Ground-state positivity for six Pauli strings on two qubits

Each site has a spin ½ with Pauli matrices X, Y, Z, and a string is a product of these. Without a trial state, bound ⟨O⟩ from below in every ground state, for
  H = X₁ + 2Z₂ − 4X₁X₂ − 2Z₁X₂ + Y₁X₂ + 3Z₁Z₂
    O = −Y₁X₂

Lower bounds are rounded down. Percentages come from the rounded numbers as printed.

No operator A can lower a ground state's energy E₀, so ⟨A†[H, A]⟩ = ⟨A†(H − E₀)A⟩ ≥ 0. Write Re for the Hermitian part. A commutator with H has mean 0 in any eigenstate. Take
  A₁ = Z₁X₂ − 3iX₁Z₂ + 6iX₂ + 6Y₁Z₂
    [H, A₁] = −2iY₁X₂ + 12iZ₁Z₂ + (−36 + 4i)Z₁Y₂ − 34iX₁ − 6iY₂ + (18 + 8i)Y₁
    Re(A₁†[H, A₁]) = −74X₁ − 6Z₁Y₂ − 12Y₁ + 24Y₂ + 206Z₂ + 58Y₁X₂ − 468Z₁Z₂ − 412X₁X₂
  A₂ = 2Y₁Z₂ − 2iX₁Y₂ − 3X₂ − 8X₁Z₂ + 8Z₁X₂
    [H, A₂] = −32iY₂ − 8X₁X₂ − 16Z₂ − 16iY₁X₂ + 16iY₁ + 4iX₁ + 14iZ₁Y₂ + 4iZ₁Z₂
    Re(A₂†[H, A₂]) = −224Z₂ − 28Z₁Y₂ − 104Y₁X₂ + 466Z₁Z₂ + 416X₁X₂ − 64Y₁ + 80X₁ + 56Y₂
  A₃ = 2Z₂ − 3iX₁Y₂
    [H, A₃] = −12X₁X₂ + 16iX₁Y₂ − 24Z₂ + 8iZ₁Y₂ − 4iY₁Y₂
    Re(A₃†[H, A₃]) = −96 − 36Z₂ + 104X₁X₂ + 16Z₁X₂ − 8Y₁X₂
  i[H, Z₁X₂]/2 = Y₁X₂ − 2Z₁Y₂ − 4Y₁ − X₁ − 3Y₂, whose mean is 0
  i[H, Y₁Y₂]/2 = −Z₁Y₂ + 2Y₁X₂ − Z₂, whose mean is 0
  i[H, Z₁]/2 = Y₁ − 4Y₁X₂ − X₁X₂, whose mean is 0
Let W = Re(A₁†[H, A₁]) + Re(A₂†[H, A₂]) + 2Re(A₃†[H, A₃]) + 27(i[H, Z₁X₂]/2) − 88(i[H, Y₁Y₂]/2) + 187(i[H, Z₁]/2), and compare it with O term by term:
operator | coefficient in W | in 959·O
Y₁X₂ | 58 − 104 + 2·(−8) + 27 − 88·2 + 187·(−4) = −959 | −959
X₁ | −74 + 80 + 27·(−1) = −21 | 0
Z₁Y₂ | −6 − 28 + 27·(−2) − 88·(−1) = 0 | 0
Y₁ | −12 − 64 + 27·(−4) + 187 = 3 | 0
Y₂ | 24 + 56 + 27·(−3) = −1 | 0
Z₂ | 206 − 224 + 2·(−36) − 88·(−1) = −2 | 0
Z₁Z₂ | −468 + 466 = −2 | 0
X₁X₂ | −412 + 416 + 2·104 + 187·(−1) = 25 | 0
Z₁X₂ | 2·16 = 32 | 0
1 | 2·(−96) = −192 | 0
So 959·O = W + 192 + 21X₁ − 3Y₁ + Y₂ + 2Z₂ + 2Z₁Z₂ − 25X₁X₂ − 32Z₁X₂. As ⟨W⟩ ≥ 0 and no string's mean exceeds 1 in size, ⟨O⟩ ≥ (192 − 21 − 3 − 1 − 2 − 2 − 25 − 32)/959 = 106/959 ≥ 0.1105.

Numerically (uncertified) the mean is 0.203, of which the bound proves 54%.